Order of two Bloch levels at X in a rectangular lattice with plane group pg

A particle in the infinite continuum has H = −∇² + V, with

V = −0.5 C₁ + 0.4 C₂ + 0.3 C₃
C₁ = cos x
C₂ = sin x sin y
C₃ = sin 2y

The coordinates are the phases bᵢ·r of the cell's reciprocal basis, so ∇² = ∂x² + 1.5∂y², with energies in units of ħ²b₁²/2m. Reciprocal vectors G = (h, j) have integer entries, and |G|² = h² + 1.5j².

At Bloch vector k = (1/2, 0), sector A is odd under (x, y) → (−x, y + π). Sector B is even under (−x, y + π). Bound their lowest levels, E_A and E_B, and Δ = E_B − E_A.

Bounds are rounded outwards (lower ones down, upper ones up). Percentages, and bounds on Δ for this V, come from the printed numbers.

Term by term V ≥ −(0.5×1 + 0.4×1 + 0.3×1) = −1.2, and subdividing the cell proves V ≥ v = −0.883.

Sector A has symmetrized waves of kinetic energy 0.25, 1.75, 1.75, …, of which eight are needed.

function | kinetic energy t | mean square
f₁ = sin(x/2) | 0.25 | 1/2
f₂ = cos(x/2) sin y | 1.75 | 1/4
f₃ = sin(3x/2) | 2.25 | 1/2
f₄ = cos(3x/2) sin y | 3.75 | 1/4
f₅ = sin(5x/2) | 6.25 | 1/2
f₆ = sin(x/2) sin 2y | 6.25 | 1/4
f₇ = cos(5x/2) sin y | 7.75 | 1/4
f₈ = sin(3x/2) sin 2y | 8.25 | 1/4

C₁f₁ = −(1/2) f₁ + (1/2) f₃
C₂f₁ = (1/2) f₂ − (1/2) f₄
C₃f₁ = f₆
Vf₁ = 0.25 f₁ + 0.2 f₂ − 0.25 f₃ − 0.2 f₄ + 0.3 f₆
C₁f₃ = (1/2) f₁ + (1/2) f₅
C₂f₃ = (1/2) f₂ − (1/2) f₇
C₃f₃ = f₈
Vf₃ = −0.25 f₁ + 0.2 f₂ − 0.25 f₅ − 0.2 f₇ + 0.3 f₈

So f₁ has energy θ = 0.25 + 0.25 = 0.5, and squared couplings (after normalization) w₂ = 0.2²/2 = 0.02, w₃ = 0.25² = 0.0625, w₄ = 0.2²/2 = 0.02 and w₆ = 0.3²/2 = 0.045. Orthogonal to f₁ and f₃, H ≥ t + v ≥ 1.75 − 0.883 = 0.867. So E = 0.392 is a lower bound if the Schur complement of H − E on f₁ and f₃ is nonnegative. Each other function lowers that by at most the product of its couplings over t + v − E, which leaves 1/2 × [[a, b], [b, c]], with
a = 0.108 − 0.02/0.475 − 0.02/2.475 − 0.045/4.975 ≥ 0.0487
c = 1.858 − 0.02/0.475 − 0.0625/4.975 − 0.02/6.475 − 0.045/6.975 ≥ 1.7937
|b| = |−0.25 − 0.02/0.475| ≤ 0.2922
As a > 0 and ac ≥ b², E_A ≥ 0.392. From above, f₁ + u f₃ has energy (0.5 − 0.5 u + 2.25 u²)/(1 + u²), and u = 0.14 gives E_A ≤ 0.465.

Sector B starts at t = 0.25, 1.75, 1.75, …, of which eight are needed.

function | t | mean square
g₁ = cos(x/2) | 0.25 | 1/2
g₂ = sin(x/2) sin y | 1.75 | 1/4
g₃ = cos(3x/2) | 2.25 | 1/2
g₄ = sin(3x/2) sin y | 3.75 | 1/4
g₅ = cos(5x/2) | 6.25 | 1/2
g₆ = cos(x/2) sin 2y | 6.25 | 1/4
g₇ = sin(5x/2) sin y | 7.75 | 1/4
g₈ = cos(3x/2) sin 2y | 8.25 | 1/4

C₁g₁ = (1/2) g₁ + (1/2) g₃
C₂g₁ = (1/2) g₂ + (1/2) g₄
C₃g₁ = g₆
Vg₁ = −0.25 g₁ + 0.2 g₂ − 0.25 g₃ + 0.2 g₄ + 0.3 g₆
C₁g₃ = (1/2) g₁ + (1/2) g₅
C₂g₃ = −(1/2) g₂ + (1/2) g₇
C₃g₃ = g₈
Vg₃ = −0.25 g₁ − 0.2 g₂ − 0.25 g₅ + 0.2 g₇ + 0.3 g₈

Here θ = 0.25 − 0.25 = 0, and w₂ = 0.2²/2 = 0.02, w₃ = 0.25² = 0.0625, w₄ = 0.2²/2 = 0.02 and w₆ = 0.3²/2 = 0.045. Keeping g₁ and g₃, with E = −0.0598 below 1.75 − 0.883:
a = 0.0598 − 0.02/0.9268 − 0.02/2.9268 − 0.045/5.4268 ≥ 0.02309
c = 2.3098 − 0.02/0.9268 − 0.0625/5.4268 − 0.02/6.9268 − 0.045/7.4268 ≥ 2.26775
|b| = |−0.25 + 0.02/0.9268| ≤ 0.22843
As a > 0 and ac ≥ b², E_B ≥ −0.0598. From above, g₁ + u g₃ has energy (−0.5 u + 2.25 u²)/(1 + u²), and u = 0.11 gives E_B ≤ −0.0274.

So far −0.5248 ≤ Δ ≤ −0.4194, which already puts B lower. Now let P project on a sector's n functions of least kinetic energy, listed above or not. Ritz's upper bound ignores the rest. Schur's lower bound keeps the couplings to them, but lowers V to −0.883 among them. Aronszajn's lowers W = V + 0.883 ≥ 0 to WP(PWP)⁻¹PW, and also bounds the second level, which Temple's inequality needs.

sector | n | Ritz (upper) | Schur | Aronszajn | Temple | (upper − best lower)/splitting | time
A | 1 | 0.50 | 0.37 | 0.38 | 0.09 | 25% | 4 ms
A | 3 | 0.480 | 0.392 | 0.400 | 0.323 | 17% | 6 ms
A | 9 | 0.42971 | 0.42922 | 0.42924 | 0.42572 | 0.098% | 4 ms
A | 20 | 0.4292812 | 0.4292757 | 0.4292758 | 0.4291822 | 0.0011% | 5 ms
B | 1 | 0.000 | −0.080 | −0.071 | −0.171 | 15% | 4 ms
B | 3 | −0.010 | −0.067 | −0.063 | −0.098 | 11% | 4 ms
B | 9 | −0.04914 | −0.04940 | −0.04939 | −0.05019 | 0.052% | 4 ms
B | 20 | −0.0493575 | −0.0493655 | −0.0493654 | −0.0494276 | 0.0017% | 5 ms

Hence −0.4786466 ≤ Δ ≤ −0.4786333, and B is lower. Among all the levels at this k (uncertified), E_A is band 2 and E_B is band 1.

First-order perturbation theory gives Δ = −0.5. Second order gives 0.5 − 0.02/1.5 − 0.0625/2 − 0.02/3.5 − 0.045/6 ≈ 0.4422 for A, which is provably too high, by about 2.7% of |Δ|. For B it gives 0 − 0.02/1.5 − 0.0625/2 − 0.02/3.5 − 0.045/6 ≈ −0.0578, which is provably too low, by about 1.8% of |Δ|.

By Hellmann–Feynman, ⟨C⟩ is a level's slope in that term's amplitude. The means in the converged states are uncertified, and the last column is proved.

term | mean in f₁ | in state A | in g₁ | in state B | Δ without the term
C₁ | −1/2 | −0.33 | 1/2 | 0.60 | [−0.000001, 0.000001]
C₂ | 0 | −0.14 | 0 | −0.07 | [−0.493, −0.492]
C₃ | 0 | −0.05 | 0 | −0.05 | [−0.480, −0.479]